Contact forces on a line: energy bounds for AABBC with masses 1 : 6 : 6

Particles on a continuous line, at zero total momentum, have H = Σpᵢ²/2mᵢ − Σgᵢⱼ δ(xᵢ − xⱼ), with ħ = 1, masses m_A = 1, m_B = 6 and m_C = 6, and couplings g_AA = 2, g_AB = 1, g_AC = 0, g_BB = 3 and g_BC = 2. Like particles are bosons. Bound the bottom E of the spectrum of AABBC, and test its stability.

Bounds given as decimals are rounded outwards (lower ones down, upper ones up), and decimal values of ε down. Percentages come from the printed numbers.

Pairs. If the kinetic energy is shared out as Σaᵢⱼpᵢⱼ², with pᵢⱼ conjugate to xᵢ − xⱼ, each attractive pair contributes at least −g²/4a. With μ the reduced mass, the naive a = 1/(8μ) drops the pairs' overall motion, and Hall and Post's a = (mᵢ + mⱼ)/(2μΣm) does not. Their optimized version also mixes spectators' momenta into each pᵢⱼ (particles are numbered alphabetically). Percentages are gaps to the best upper bound, relative to its size.
The attractive pairs AA, AB, BB and BC get a = (1/4, 7/48, 1/24, 1/24) and E ≥ −4 + 4 × (−12/7) − 54 + 2 × (−24) = −790/7 (188%), or a = (1/10, 49/240, 1/10, 1/10) and E ≥ −10 + 4 × (−60/49) − 45/2 + 2 × (−10) = −5625/98 (46%). With p₁₂ = (p₁ − p₂)/2, p₁₃ = (p₁ − p₃)/2 − (31/108)p₂ − (77/162)p₄ − (307/648)p₅, p₃₄ = (p₃ − p₄)/2 and p₃₅ = (p₃ − p₅)/2 + (3/40)(p₁ + p₂) + (1/10)p₄, the shares can be a = (0.50548, 0.19929, 0.13496, 0.097534), rounded down, and E ≥ −44.18 (13%).

Orderings. Cut space into the orderings of the particles, and split each contact's g into shares y and y′ for the two orderings that meet there. In one ordering, give the particles numbers u that step up by y from left to right. Completing the squares |∂ᵢΨ + 2mᵢuᵢΨ|², with Σmu shifted to 0, absorbs those shares and leaves the energy ε = −2[Σmu² − (Σmu)²/Σm], so E ≥ min ε. One choice is y = g/2. Another is Barta's, 2mᵢuᵢ = −∂ᵢ ln ψ for ψ = exp(−Σκᵢⱼ|xᵢ − xⱼ|) with κ = μg, and then ε is ψ's local energy. Mirror images are counted together.
Here κ = 1 (AA), 6/7 (AB), 0 (AC), 9 (BB) and 6 (BC).
ordering | ε for y = g/2 | 2mu from ψ | its ε
AABBC | −293/5 | −19/7, −5/7, −93/7, 33/7, 12 | −65/2
AABCB | −197/5 | −19/7, −5/7, −93/7, 0, 117/7 | −587/14
AACBB | −49 | −19/7, −5/7, −12, −9/7, 117/7 | −551/14
ABABC | −143/5 | −19/7, −15, 1, 33/7, 12 | −515/14
ABACB | −83/5 | −19/7, −15, 1, 0, 117/7 | −647/14
ABBAC | −263/8 | −19/7, −15, 3, 19/7, 12 | −3809/98
ABBCA | −237/5 | −19/7, −15, 3, 12, 19/7 | −3809/98
ABCAB | −699/40 | −19/7, −15, 0, 1, 117/7 | −647/14
ABCBA | −33 | −19/7, −15, 0, 15, 19/7 | −4397/98
ACABB | −57/2 | −19/7, −12, −5/7, −9/7, 117/7 | −551/14
ACBAB | −1059/40 | −19/7, −12, −3, 1, 117/7 | −563/14
BAABC | −293/5 | −117/7, −1, 1, 33/7, 12 | −3737/98
BAACB | −197/5 | −117/7, −1, 1, 0, 117/7 | −4661/98
BABAC | −151/10 | −117/7, −1, 3, 19/7, 12 | −563/14
BACAB | −6 | −117/7, −1, 0, 1, 117/7 | −4661/98
BBAAC | −293/5 | −117/7, 9/7, 5/7, 19/7, 12 | −551/14
Halving is limited by AABBC, where u = (0, 1, 3/2, 3, 4) and E ≥ −2[329/2 − 52²/20] = −293/5 (49%). Barta's choice is limited by BAACB, and gives E ≥ −4661/98 (21%).

Best shares. Maximizing min ε, with y + y′ ≥ g at each contact, is a convex problem, whose solution is rounded here. The last column compares its multipliers with the orderings' probabilities in the best one-term trial state, each rounded so that they add up to 1.
ordering | y | ε | probability
AABBC | 1, −0.502, 1.5, 0.794 | −39.32 | 0.146 / 0.176
AABCB | 1, −0.507, 1.155, 1.206 | −39.34 | 0.130 / 0.143
AACBB | 1, −0.451, 0.845, 1.5 | −39.31 | 0.141 / 0.152
ABABC | 0.234, 1.502, 0.071, 0.787 | −39.32 | 0.037 / 0.038
ABACB | 0.23, 1.507, −0.3, 1.213 | −39.33 | 0.033 / 0.031
ABBAC | 0.181, 1.5, 0.929, −0.141 | −39.31 | 0.043 / 0.043
ABBCA | 0.009, 1.5, 0.82, 0.141 | −39.33 | 0.228 / 0.200
ABCAB | 0.185, 1.163, 0.3, 0.968 | −39.33 | 0.032 / 0.029
ABCBA | 0.032, 1.18, 1.18, 0.032 | −39.30 | 0.103 / 0.083
ACABB | 0.34, 0.451, 0.432, 1.5 | −39.31 | 0.039 / 0.039
ACBAB | 0.288, 0.837, 0.568, 0.991 | −39.33 | 0.035 / 0.035
BAABC | 0.766, 1, −0.085, 0.792 | −39.33 | 0.007 / 0.007
BAACB | 0.77, 1, −0.451, 1.208 | −39.34 | 0.006 / 0.005
BABAC | 0.819, 0.765, 1.085, −0.288 | −39.32 | 0.008 / 0.008
BACAB | 0.815, 0.451, 0.451, 0.815 | −39.28 | 0.003 / 0.003
BBAAC | 1.5, 0.235, 1, −0.34 | −39.31 | 0.009 / 0.008
So E ≥ −39.34, and with six decimals in y, E ≥ −39.32 (0.28%, 0.1 s).

Upper bounds. The state exp(−Σ c × gap between neighbours) is continuous if each rate c depends only on the two groups that the gap separates, and an ordering then has weight Π1/c, as does its mirror image.
Barta's ψ has c = 19/7 (A|ABBC), 117/7 (B|AABC), 12 (C|AABB), 24/7 (AA|BBC), 124/7 (AB|ABC), 103/7 (AC|ABB), 108/7 (BB|AAC) and 117/7 (BC|AAB), and the weighted mean of its ε gives E ≤ −39.03. Rates (2.8, 16, 13, 3.9, 18, 15, 16, 17) give −39.06, and a sum of six such terms gives −39.21 (6.0 s).

Result. The same method bounds the fragments, whose energies are the break-up thresholds. For the whole cluster, −39.32 ≤ E ≤ −39.21. The thresholds obey E(ABBC) ≥ −35.03, E(BBC) + E(AA) ≥ −34.29, E(AABB) ≥ −19.36 and E(ABB) + E(AC) ≥ −15.19, and the rest are no lower than the last, so AABBC is stable by at least 4.1.